Diffusion coefficient of a lattice gas whose particles have two internal states

Each site of an infinite chain is empty (0) or holds one particle, in state X or Y. Strings of adjacent sites change at these rates, which add where two rules make the same change:
X0 ⇌ 0X: 4 both ways
XY ⇌ YX: 1 both ways
X0 ⇌ Y0: 1 both ways
0X ⇌ 0Y: 1 both ways
In equilibrium the sites are independent, and 0, X, Y have probabilities 1/7, 3/7, 3/7. Particles are conserved, so there is no gap: if nothing else is conserved, hydrodynamics predicts that a wave of small wave number k relaxes at the rate Dk². Bound the Green–Kubo coefficient D.

Bounds are rounded outwards (lower ones down, upper ones up). Percentages come from the printed bounds, and the one after “at least” is rounded down.

The density is 6/7, and the particle number's variance per site is χ = 6/49. By the Varadhan–Spohn formula, Dχ is the infimum of ΣPc(d + δG)². The sum is over the forward moves, of probability P, rate c and particle displacement d, and δG is the change in any weighted count G of local patterns. G = 0 gives Dχ ≤ (3/49)(4) = 12/49, so D ≤ 2.

Upper bounds. Let N count a pattern, with * for any site. Scaling one count optimally removes b²/A, where b = ΣPc·d·δG and A = ΣPc·δG². For G = N(XY) − N(YX), the flux Pc splits by (d, δG), apart from (0, 0), as (0, −2): 9/2401, (0, −1): 234/2401, (0, 1): 18/343, (1, 0): 192/2401, (1, 1): 288/2401, (1, 2): 108/2401. The distinct gains from a pattern of up to 3 sites that contains no 0, alone or less its mirror image:
G | b | A | D ≤
N(XY) | 36/343 | 603/2401 | 1.642
N(XXY) | 108/2401 | 0.1297 | 1.873
N(XY) − N(YX) | 72/343 | 1116/2401 | 1.226
N(XXY) − N(YXX) | 216/2401 | 0.17534 | 1.624
Together, N(XY) − N(YX) and N(X*Y) − N(Y*X) have A = [[1116,−396], [−396,864]]/2401 and b = (72/343, 0). The weights −A⁻¹b = (−48/89, −22/89) remove b·A⁻¹b, and give D ≤ 1.076.

Lower bounds. Take other reversible rates a, of either sign, on the same moves, such that forward minus backward rates in a window equal h(window less its last site) − h(window less its first). Then ΣPa·δG = 0 for every G, and Cauchy–Schwarz gives Dχ ≥ (ΣPad)²/Σ(Pa²/c).
With each rule padded to 2 sites, take a = 7 for X0→0X (c = 4), 1 for XY→YX (c = 1), −3 for X0→Y0 (c = 1), 3 for 0X→0Y (c = 1). Here c counts only the rules as padded. Then h = 4[X] + 3[Y], where brackets test a pattern. So Dχ ≥ (3/7)²/(57/28), and D ≥ 14/19.
With each rule padded to 4 sites, take a = 26 for 0X00→00X0 (c = 4), 20 for 0X0X→00XX (c = 4), 20 for 0X0Y→00XY (c = 4), 20 for XX00→X0X0 (c = 4), 14 for XX0X→X0XX (c = 4), 14 for XX0Y→X0XY (c = 4), 20 for YX00→Y0X0 (c = 4), 14 for YX0X→Y0XX (c = 4), 14 for YX0Y→Y0XY (c = 4), 2 for 0XY0→0YX0 (c = 1), 2 for 0XYX→0YXX (c = 1), 2 for 0XYY→0YXY (c = 1), 2 for XXY0→XYX0 (c = 1), 2 for XXYX→XYXX (c = 1), 2 for XXYY→XYXY (c = 1), 2 for YXY0→YYX0 (c = 1), 2 for YXYX→YYXX (c = 1), 2 for YXYY→YYXY (c = 1), −3 for 0X00→0Y00 (c = 1), −9 for XX00→XY00 (c = 1), −6 for XX0X→XY0X (c = 1), −6 for XX0Y→XY0Y (c = 1), −9 for YX00→YY00 (c = 1), −6 for YX0X→YY0X (c = 1), −6 for YX0Y→YY0Y (c = 1), 3 for 00X0→00Y0 (c = 1), 9 for 00XX→00YX (c = 1), 9 for 00XY→00YY (c = 1), 6 for X0XX→X0YX (c = 1), 6 for X0XY→X0YY (c = 1), 6 for Y0XX→Y0YX (c = 1), 6 for Y0XY→Y0YY (c = 1), and otherwise 0. Here c counts only the rules as padded. Then h = 23[*X*] − 12[*XX] − 12[*XY] + 3[*Y*] + 6[*YX] + 6[*YY] + 3[X*X] + 3[X*Y] − 12[XX*] + 9[XXX] + 9[XXY] + 6[XY*] − 9[XYX] − 9[XYY] + 3[Y*X] + 3[Y*Y] − 12[YX*] + 9[YXX] + 9[YXY] + 6[YY*] − 9[YYX] − 9[YYY]. So Dχ ≥ (330/343)²/(9.125), and D ≥ 0.8284.

Optimizing over all patterns, or all such rates, within a window:
sites | independent choices of a | D ≥ | D ≤ | seconds
2 | 2 | 0.7368 | 1.226 | <0.01
3 | 2 | 0.7368 | 1.056 | 0.01
4 | 8 | 0.8298 | 0.9932 | 0.07
5 | 16 | 0.8362 | 0.9662 | 0.7
6 | 54 | 0.8726 | – | 0.5

So 0.8726 ≤ D ≤ 0.9662, a width of 9.7% of the upper bound. The uncorrelated estimate G = 0 is too high by at least 106%. With the same rates at other densities (a on 5 sites, G on 4):
density | bound from G = 0 | D ≥ | D ≤
2/5 | 2.000 | 1.430 | 1.522
2/3 | 2.000 | 1.074 | 1.213
18/19 | 2.000 | 0.7282 | 0.8879
54/55 | 2.000 | 0.6878 | 0.8473